Ground-state positivity for an Ising model with transverse fields on some sites on a triangle with a tail

Each site has a spin ½ with Pauli matrices X, Y, Z, and a string is a product of these. Without a trial state, bound ⟨O⟩ from below in every ground state, for
  (a) H = Z₁Z₂ + Z₁Z₃ + 2Z₂Z₃ + 2Z₃Z₄ − 2X₂ − 2X₃
    O = −Z₃Z₄
  (b) H = −4Z₁Z₂ − 2Z₁Z₃ − 2Z₂Z₃ − 3Z₃Z₄ − 4X₁ − X₃ − 2X₄
    O = Z₃Z₄
  (c) H = −3Z₁Z₂ − 3Z₁Z₃ − 3Z₂Z₃ − 3Z₃Z₄ − X₁ − 2X₂ − 2X₄
    O = Z₂Z₃

Lower bounds are rounded down. Percentages come from the rounded numbers as printed.

(a) No operator A can lower a ground state's energy E₀, so ⟨A†[H, A]⟩ = ⟨A†(H − E₀)A⟩ ≥ 0. Write Re for the Hermitian part. Squares have nonnegative means in any state. Take
  A₁ = 4Y₄ + 3iZ₃X₄
    [H, A₁] = −16iZ₃X₄ − 12Y₄ − 12Y₃X₄
    Re(A₁†[H, A₁]) = −96 − 100Z₃Z₄ + 36X₃
  A₂ = 2 + 3Z₃Z₄ − 2iY₃Z₄
    A₂†A₂ = 17 + 12Z₃Z₄ − 12X₃
Let W = Re(A₁†[H, A₁]) + 3A₂†A₂, and compare it with O term by term:
operator | coefficient in W | in 64·O
Z₃Z₄ | −100 + 3·12 = −64 | −64
X₃ | 36 + 3·(−12) = 0 | 0
1 | −96 + 3·17 = −45 | 0
So 64·O = W + 45. As ⟨W⟩ ≥ 0, ⟨O⟩ ≥ 45/64 ≥ 0.7031.

Numerically (uncertified) the least mean is 0.818, of which the bound proves 86%.

(b) A commutator with H has mean 0 in any eigenstate. Take
  A₁ = 5Y₄ − 3iZ₃X₄ + 4iZ₄
    [H, A₁] = 30iZ₃X₄ − 34Y₄ + 6Y₃X₄ − 20iZ₄
    Re(A₁†[H, A₁]) = −340 + 252Z₃Z₄ + 18X₃ + 236X₄ + 24Y₃Y₄
  A₂ = 6Z₃Z₄ − 7X₃ − 3iY₃Z₄ − 6iZ₃Y₄
    A₂†A₂ = 130 − 36X₃ − 72X₄ − 42Z₃Z₄ + 84Y₃Y₄ + 36X₃X₄
  i[H, Z₃Y₄]/2 = −3X₄ − Y₃Y₄ + 2Z₃Z₄, whose mean is 0
Let W = 2Re(A₁†[H, A₁]) + A₂†A₂ + 132(i[H, Z₃Y₄]/2):
operator | in W | in 726·O
Z₃Z₄ | 2·252 − 42 + 132·2 = 726 | 726
X₃ | 2·18 − 36 = 0 | 0
X₄ | 2·236 − 72 + 132·(−3) = 4 | 0
Y₃Y₄ | 2·24 + 84 + 132·(−1) = 0 | 0
X₃X₄ | 36 | 0
1 | 2·(−340) + 130 = −550 | 0
So 726·O = W + 550 − 4X₄ − 36X₃X₄. As ⟨W⟩ ≥ 0 and no string's mean exceeds 1 in size, ⟨O⟩ ≥ (550 − 4 − 36)/726 = 85/121 ≥ 0.7024.

Numerically the least mean is 0.816, of which the bound proves 86%.

(c) Take
  A₁ = 5Y₂ − 9iX₂Z₃ + 3Z₁Y₂Z₃
    [H, A₁] = 48iZ₁X₂ − 54Z₁Y₂Z₃ + 48iX₂Z₃ − 54Y₂ + 6iY₁Y₂Z₃ − 20iZ₂ − 12iZ₁Z₂Z₃
    Re(A₁†[H, A₁]) = −864 + 870Z₁Z₂ − 864Z₁Z₃ + 870Z₂Z₃ + 18X₁ + 136X₂ + 120Z₁X₂Z₃
  A₂ = 8X₃ + 8iZ₂Y₃ + iZ₁Y₃ − iY₃Z₄
    [H, A₂] = −54Z₁Z₂X₃ − 48iZ₁Y₃ − 48iZ₂Y₃ − 48X₃ − 42Z₂X₃Z₄ − 48iY₃Z₄ − 2Y₁Y₃ − 32Y₂Y₃ + 4Y₃Y₄
    Re(A₂†[H, A₂]) = −768 − 864Z₁Z₂ + 864Z₁Z₃ + 780Z₂Z₃ − 12Z₁Z₂Z₃Z₄ − 672Z₂Z₄ + 672Z₃Z₄ + 2X₁ + 256X₂ + 4X₄
  A₃ = 7 − 7Z₂Z₃ − 3Z₃Z₄ − 3X₂ + 5Z₂Z₄
    A₃² = 141 − 128Z₂Z₃ − 112Z₃Z₄ − 42X₂ + 112Z₂Z₄ + 18X₂Z₃Z₄
  i[H, Y₂Z₃]/2 = −3Z₁X₂Z₃ − 3X₂ + 2Z₂Z₃, whose mean is 0
Let W = Re(A₁†[H, A₁]) + Re(A₂†[H, A₂]) + 6A₃² + 40(i[H, Y₂Z₃]/2):
operator | in W | in 962·O
Z₂Z₃ | 870 + 780 + 6·(−128) + 40·2 = 962 | 962
Z₁Z₂ | 870 − 864 = 6 | 0
Z₁Z₃ | −864 + 864 = 0 | 0
X₁ | 18 + 2 = 20 | 0
X₂ | 136 + 256 + 6·(−42) + 40·(−3) = 20 | 0
Z₁X₂Z₃ | 120 + 40·(−3) = 0 | 0
Z₁Z₂Z₃Z₄ | −12 | 0
Z₂Z₄ | −672 + 6·112 = 0 | 0
Z₃Z₄ | 672 + 6·(−112) = 0 | 0
X₄ | 4 | 0
X₂Z₃Z₄ | 6·18 = 108 | 0
1 | −864 − 768 + 6·141 = −786 | 0
So 962·O = W + 786 − 6Z₁Z₂ − 20X₁ − 20X₂ + 12Z₁Z₂Z₃Z₄ − 4X₄ − 108X₂Z₃Z₄. Thus ⟨O⟩ ≥ (786 − 6 − 20 − 20 − 12 − 4 − 108)/962 = 308/481 ≥ 0.6403.

Numerically the least mean is 0.947, of which the bound proves 68%.